Two-photon Rabi model with a Kerr term: can a converged truncation be trusted?

A doublet (σz = ±1, σ₊ = σ₋† = |↑⟩⟨↓|) couples to an untruncated oscillator a. In units of a's quantum,
H = a†a + 6σz + 0.0005a†²a² + 0.48(a² + a†²)(σ₊ + σ₋).
Among the states that H connects to |0,↓⟩ (no quanta), the lowest level seems to settle when a few are kept. Is that plateau the sector's ground energy?

Bounds are rounded outwards (lower ones down, upper ones up). Gaps and percentages come from the printed numbers, and the percentage for the plateau is rounded up.

a²σ₊ annihilates |0,↓⟩, and a†²σ₊ and a†²σ₋ alternately generate |0,↓⟩, |2,↑⟩, |4,↓⟩, |6,↑⟩, |8,↓⟩, …. In this chain d(n) = ⟨n|H|n⟩ and β(n) = ⟨n−1|H|n⟩², counting sites from 0.
|4j,↓⟩: d(2j) = 4j − 6 + 0.0005(4j)(4j−1) = 0.008j² + 3.998j − 6, β(2j) = 0.2304(4j)(4j−1).
|4j+2,↑⟩: d(2j+1) = (4j+2) + 6 + 0.0005(4j+2)(4j+1) = 0.008j² + 4.006j + 8.001, β(2j+1) = 0.2304(4j+2)(4j+1).
Thus d = −6, 8.001, −1.994, 12.015, 2.028, 16.045, 6.066, 20.091, … and β = 0, 0.4608, 2.7648, 6.912, 12.9024, 20.736, 30.4128, 41.9328, ….

Cut after sites 1, 2, 3, 4, 6 and 8, the chain gives the upper bounds −6.03283493, −6.03451363, −6.03469924, −6.03471951, −6.03472297 and −6.03472307.

Further along, a flat wave of alternating sign has about this energy:
n | (d(n) + d(n+1))/2 | β(n+1) | β(n+2) | mean d minus both √β
2 | 5.0105 | 6.912 | 12.9024 | −1.21
4 | 9.0365 | 20.736 | 30.4128 | −1.03
10 | 21.2105 | 106.4448 | 127.1808 | −0.384
20 | 41.8205 | 396.7488 | 435.9168 | 1.02
40 | 84.2405 | 1530.3168 | 1606.3488 | 5.04
100 | 221.1005 | 9354.7008 | 9541.3248 | 26.7
200 | 481.2005 | 37140.9408 | 37511.8848 | 94.8
400 | 1121.4005 | 148009.4208 | 148749.0048 | 351

For any weight q > 0, a link can lower the energy by at most qψ(n)² + (β/q)ψ(n−1)², by a completed square. So H ≥ diag R, with R(n) = d(n) − q(n) − β(n+1)/q(n+1) and q(0) = 0. The weights q(2j) = 0.6(4j) and q(2j+1) = 0.75(4j+2) give
R(2j) = 0.008j² + 3.998j − 6 − 0.6(4j) − 0.3072(4j+1) = 0.008j² + 0.3692j − 6.3072,
R(2j+1) = 0.008j² + 4.006j + 8.001 − 0.75(4j+2) − 0.384(4j+3) = 0.008j² − 0.53j + 5.349.
So the lowest energy is E ≥ R(0) = −6.3072.

Now keep up to 7 sites exact. Beyond site 6, R(n) ≥ R(8) = −4.7024 ≥ x = −6.03474, so there the pivots of H − x, eliminated inwards by p(n) = d(n) − x − β(n+1)/p(n+1), are at least q(n). From q(7) = 10.5, rounding down:
p(6): 12.10074 − 41.9328/10.5 → 8.10714
p(5): 22.07974 − 30.4128/8.10714 → 18.32838
p(4): 8.06274 − 20.736/18.32838 → 6.93137
p(3): 18.04974 − 12.9024/6.93137 → 16.18828
p(2): 4.04074 − 6.912/16.18828 → 3.61376
p(1): 14.03574 − 2.7648/3.61376 → 13.27066
p(0): 0.03474 − 0.4608/13.27066 → 0.00001
All are positive, so E ≥ −6.03474. Each row below is a separate certificate, whose pivots keep more digits than the worked ones. With S = d(0) − E ≈ 0.0347:
last site kept | lower (pivots) | upper (chain cut there) | gap/S | time
1 | −6.0358 | −6.0328 | 0.086 | 4 ms
2 | −6.0357 | −6.0345 | 0.035 | 4 ms
3 | −6.034737 | −6.034699 | 0.0011 | 3 ms
4 | −6.034732 | −6.034719 | 3.7e-4 | 6 ms
5 | −6.03472338 | −6.03472252 | 2.5e-5 | 4 ms
6 | −6.03472326 | −6.03472297 | 8.4e-6 | 4 ms

So the plateau is the lowest level, to within 0.0006% of S. The last trial state peaks on site 0, |0,↓⟩, with ⟨a†a⟩ ≈ 0.00754 and ⟨σz⟩ ≈ −0.995 (uncertified). The first bound is short by 785% of S.